Rydberg blockade on an elongated square pyramid, at detuning Δ = 1

Among 9 atoms, the blockaded pairs are 1–2, 1–4, 1–5, 1–9, 2–3, 2–6, 2–9, 3–4, 3–7, 3–9, 4–8, 4–9, 5–6, 5–8, 6–7, 7–8. No such pair may be doubly excited. In units of half the Rabi frequency, H = −Σ σˣᵢ − Δk on the allowed configurations, where k counts excited atoms and Δ = 1. Bound the lowest energy E₀.

Bounds, including those on Hψ/ψ, ⟨k⟩ and the cliques' levels, are rounded outwards (lower ones down, upper ones up). Widths come from the printed bounds.

Keeping the blockade only inside the cliques {1,4,9}, {2,3}, {5,6}, {7,8} enlarges the space, which can only lower the energy. Each clique is then a superatom whose drive grows as √size, with lowest level −(1 + √(1 + 4×3))/2 > −2.303 and −(1 + √(1 + 4×2))/2 = −2, so E₀ ≥ −2.303 − 3×2 = −8.303.

Off-diagonal elements are ≤ 0, so E₀ ≥ min Hψ/ψ for any ψ > 0 (Barta). The N(k) configurations with k excitations leave at most F(k) atoms free to be excited. Take ψ = 0.92ᵏ. Then Hψ/ψ (last column) is lowest for an excited set that leaves the most free:
k | N | such a set | its free atoms | F | −k/0.92 − k − 0.92F ≥
0 | 1 | {} | {1…9} | 9 | −8.28
1 | 9 | {5} | {2,3,4,7,9} | 5 | −6.69
2 | 20 | {5,7} | {2,4,9} | 3 | −6.94
3 | 10 | {1,3,6} | {8} | 1 | −7.19
4 | 2 | {1,3,6,8} | {} | 0 | −8.35
So this ψ gives E₀ ≥ −8.35. From above, ψ = 1.3ᵏ weights the rows by N×1.69ᵏ ≈ 1, 15.2, 57.1, 48.3, 16.3. The unrounded weights give ⟨k⟩ ≥ 2.461, so E₀ ≤ −(1 + 2/1.3)⟨k⟩ ≤ −6.24.

Now let ψ be any function of k. Barta gives E₀ ≥ −7.16 if every ratio r(k) = ψ(k+1)/ψ(k) has F(k)r(k) ≤ 7.16 − k − k/r(k−1). Rounding each down:
  r(0) = 7.16/9 → 0.795
  r(1) = (7.16 − 1 − 1/0.795)/5 → 0.98
  r(2) = (7.16 − 2 − 2/0.98)/3 → 1.039
  r(3) = (7.16 − 3 − 3/1.039)/1 → 1.272
and finally 7.16 − 4 − 4/1.272 ≈ 0.015 ≥ 0. This is a tridiagonal eigenproblem with squared off-diagonals (k+1)F(k) = 9, 10, 9, 4. Rayleigh's upper bound replaces F(k) by its mean (k+1)N(k+1)/N(k), giving 9, 2²×20/9 ≈ 8.89, 3²×10/20 ≈ 4.50, 4²×2/10 ≈ 3.20.

Or each excited atom brings its own factor:
atoms | neighbours | factor | true occupation ≈
5, 6, 7, 8 | 5: {1,6,8} | 0.99 | 0.33
1, 2, 3, 4 | 1: {2,4,5,9} | 0.96 | 0.31
9 | 9: {1,2,3,4} | 0.32 | 0.03
Of the 42 configurations, none is worse than the first of these three:
  {5,7,9} excited, none free: −3 − 2/0.99 − 1/0.32 ≥ −8.146
  none excited, all free: −4×0.96 − 4×0.99 − 0.32 ≥ −8.120
  {2,4,5,7} excited, none free: −4 − 2/0.96 − 2/0.99 ≥ −8.104
So E₀ ≥ −8.146, against −8.35 with one factor.

Barta's and Rayleigh's bounds, each optimized separately, with parameters counted after symmetry and widths relative to the 2.61597 that driving provably gains below −4:
  ψ(k), from the two tridiagonal eigenvalues (4 parameters): [−7.1565, −6.4009], 29%
  a factor per excited atom (3 parameters): [−8.1106, −6.3823], 66%
  × a function of k (6 parameters): [−6.9793, −6.4897], 19%
  × a factor per free atom (9 parameters): [−6.6357, −6.6152], 0.78%
  × second-neighbour pair factors (12 parameters): [−6.61598, −6.61597], <0.001%
  eigenvector (all 42 configurations): [−6.61598, −6.61597]

Elsewhere ψ(k) gives [−1.88, −1.83] at Δ = −4, [−5.10, −4.57] at Δ = 0, [−9.99, −9.40] at Δ = 2 and [−80.21, −80.15] at Δ = 20. For large Δ the ends approach −4Δ − 4/Δ and −4Δ − 3.20/Δ.